Counting the bound states of the well e^(−r) + r e^(−4r)

In the continuum in three dimensions, H = −∇² + V(r) (ħ = 1, mass ½), with V(r) = −100(e^(−r) + r e^(−4r)). For E = 0, −10 and −30, limit the number N(ℓ) of levels below E with angular momentum ℓ, and the total Σ(2ℓ + 1)N(ℓ).

Limits and their constants are rounded outwards to the digits shown (lower ones down, upper ones up), before being turned into whole counts. The tables' limits and the percentages come from the printed numbers.

In t = ln r, N(ℓ) counts the levels of −d²/dt² − q below −λ², where λ = ℓ + ½ and q = r²(E − V). At E = 0, q = 100r²e^(−r) + 100r³e^(−4r), which peaks at r ≈ 2.0. As q ≤ 54.42 ≤ 7.5², only ℓ ≤ 6 can count (Hardy). Each nodal interval needs its own share of ∫q₊^p dt, where q₊ = max(q, 0) (Bargmann for p = 1, otherwise Glaser–Martin–Grosse–Thirring):
∫q₊ dt = 825/8 ≈ 103.13, times 1/2, gives N ≤ 51.57/λ
∫q₊² dt = 40019739/10240 ≈ 3908.2, times 3/16, gives N ≤ 732.8/λ³
∫q₊⁴ dt ≈ 8112700, times 945/8192, gives N ≤ 935900/λ⁷
∫√q₊ dt ≈ 20.399, times 2/π, gives N ≤ 12.99, as V is monotonic (Calogero–Cohn)
Solvable wells in t, with y ∝ r^b, give both limits. Morse's c + A(2y − y²) has ⌈(√A − √(λ² − c))/|b| − ½⌉ levels. Pöschl and Teller's c + Ay/(1 + y)² has ⌈(√(A + b²/4) − 2√(λ² − c))/b − ½⌉ levels. A negative count means none. Interval arithmetic proves:
(a) Aimed at ℓ = 4, y = (r/2.1)^(2/3) allows q ≥ −41.55 + 93(2y − y²), so N ≥ ⌈13.965 − 3√(λ² + 41.55)/2⌉.
(b) Aimed at ℓ = 0, y = (r/2.3)^(3/4) allows q ≥ −16.45 + 61(2y − y²), so N ≥ ⌈9.913 − 4√(λ² + 16.45)/3⌉.
(c) Aimed at ℓ = 4, y = (r/1.8)² allows q ≤ 2.25 + 220y/(1 + y)², so N ≤ ⌈6.934 − √(λ² − 2.25)⌉ for λ² > 2.25.
(d) Aimed at ℓ = 0, y = (r/1.6)² allows q ≤ 264y/(1 + y)², so N ≤ ⌈7.640 − λ⌉.
The table has the three integral limits that depend on λ, which are to be rounded down, and the lettered ones, which are to be rounded up. Then come the range that all the limits prove, Calogero and Cohn's included, and the true N from a validated node count.
ℓ | p=1 | p=2 | p=4 | (a) | (b) | (c) | (d) | proved | N
0 | 103.2 | 5870 | 120000000 | 4.26 | 4.46 | none | 7.14 | 5–8 | 6
1 | 34.4 | 218 | 54800 | 4.03 | 4.14 | none | 6.14 | 5–7 | 5
2 | 20.7 | 46.9 | 1540 | 3.59 | 3.56 | 4.94 | 5.14 | 4–5 | 5
3 | 14.8 | 17.1 | 146 | 2.96 | 2.77 | 3.78 | 4.14 | 3–4 | 4
4 | 11.5 | 8.05 | 25.1 | 2.17 | 1.83 | 2.70 | 3.14 | 3 | 3
5 | 9.38 | 4.41 | 6.15 | 1.25 | 0.80 | 1.65 | 2.14 | 2 | 2
6 | 7.94 | 2.67 | 1.91 | 0.23 | −0.31 | 0.61 | 1.14 | 1 | 1
The total, 136, is bracketed by 5 + 15 + 20 + 21 + 27 + 22 + 13 = 123 and 8 + 21 + 25 + 28 + 27 + 22 + 13 = 144. For ℓ ≤ 6, Bargmann alone allows 692, and all the integrals 321. Numerically, as λ rises from ½, N drops at λ ≈ 1.4984, 2.7126, 3.8351, 4.8961, 5.9138 and 6.9017. These have Σλ ≈ 25.7577 and Σλ³ ≈ 732.674, which are 50% and 99.98% of their Lieb–Thirring limits, 51.57 and 732.8.

At E = −10, q = 10r²(−1 + 10e^(−r) + 10r e^(−4r)), which peaks at r ≈ 1.2 and vanishes at 2.30. As q ≤ 30.46 ≤ 6.5², only ℓ ≤ 5 can count. The integrals are about 43.573, 932.30, 612130 and 11.521, so N ≤ 21.79/λ, 174.9/λ³, 70620/λ⁷ and 7.34.
(a) Aimed at ℓ = 4, y = r/1.2 allows q ≥ −18.23 + 48(2y − y²), so N ≥ ⌈6.428 − √(λ² + 18.23)⌉.
(b) Aimed at ℓ = 0, y = (r/1.3)^(5/4) allows q ≥ −2.85 + 32(2y − y²), so N ≥ ⌈4.025 − 4√(λ² + 2.85)/5⌉.
(c) Aimed at ℓ = 4, y = (r/1.2)³ allows q ≤ 9.94 + 84y/(1 + y)², so N ≤ ⌈2.596 − 2√(λ² − 9.94)/3⌉ for λ² > 9.94.
(d) Aimed at ℓ = 0, y = (r/0.9)^(5/2) allows q ≤ 0.16 + 176y/(1 + y)², so N ≤ ⌈4.831 − 4√(λ² − 0.16)/5⌉.
ℓ | p=1 | p=2 | p=4 | (a) | (b) | (c) | (d) | proved | N
0 | 43.6 | 1400 | 9040000 | 2.12 | 2.61 | none | 4.60 | 3–5 | 3
1 | 14.6 | 51.9 | 4140 | 1.90 | 2.21 | none | 3.68 | 3–4 | 3
2 | 8.72 | 11.2 | 116 | 1.48 | 1.61 | none | 2.86 | 2–3 | 2
3 | 6.23 | 4.08 | 10.98 | 0.90 | 0.91 | 1.59 | 2.05 | 1–2 | 2
4 | 4.85 | 1.92 | 1.89 | 0.22 | 0.18 | 0.46 | 1.25 | 1 | 1
5 | 3.97 | 1.06 | 0.47 | −0.54 | −0.58 | −0.40 | 0.45 | 0 | 0
The total, 45, is bracketed by 3 + 9 + 10 + 7 + 9 = 38 and 5 + 12 + 15 + 14 + 9 = 55.

At E = −30, q = 10r²(−3 + 10e^(−r) + 10r e^(−4r)), which peaks at r ≈ 0.74 and vanishes at 1.23. As q ≤ 11.8 ≤ 3.5², only ℓ ≤ 2 can count. The integrals are about 14.839, 121.05, 11819 and 6.4564, so N ≤ 7.420/λ, 22.70/λ³, 1364/λ⁷ and 4.12.
(a) Aimed at ℓ = 2, y = (r/0.74)^(5/4) allows q ≥ −4.25 + 16(2y − y²), so N ≥ ⌈2.700 − 4√(λ² + 4.25)/5⌉.
(b) Aimed at ℓ = 0, y = (r/0.78)^(3/2) allows q ≥ −0.41 + 11(2y − y²), so N ≥ ⌈1.711 − 2√(λ² + 0.41)/3⌉.
(c) Aimed at ℓ = 2, y = (r/0.7)³ allows q ≤ 2.1 + 40y/(1 + y)², so N ≤ ⌈5/3 − 2√(λ² − 2.1)/3⌉ for λ² > 2.1.
(d) Aimed at ℓ = 0, y = (r/0.59)^(5/2) allows q ≤ 0.07 + 56y/(1 + y)², so N ≤ ⌈2.535 − 4√(λ² − 0.07)/5⌉.
ℓ | p=1 | p=2 | p=4 | (a) | (b) | (c) | (d) | proved | N
0 | 14.9 | 182 | 175000 | 1.002 | 1.16 | none | 2.20 | 2–3 | 2
1 | 4.95 | 6.73 | 79.9 | 0.66 | 0.62 | 1.41 | 1.36 | 1–2 | 1
2 | 2.97 | 1.46 | 2.24 | 0.10 | −0.01 | 0.31 | 0.55 | 1 | 1
The total, 10, is bracketed by 2 + 3 + 5 = 10 and 3 + 6 + 5 = 14.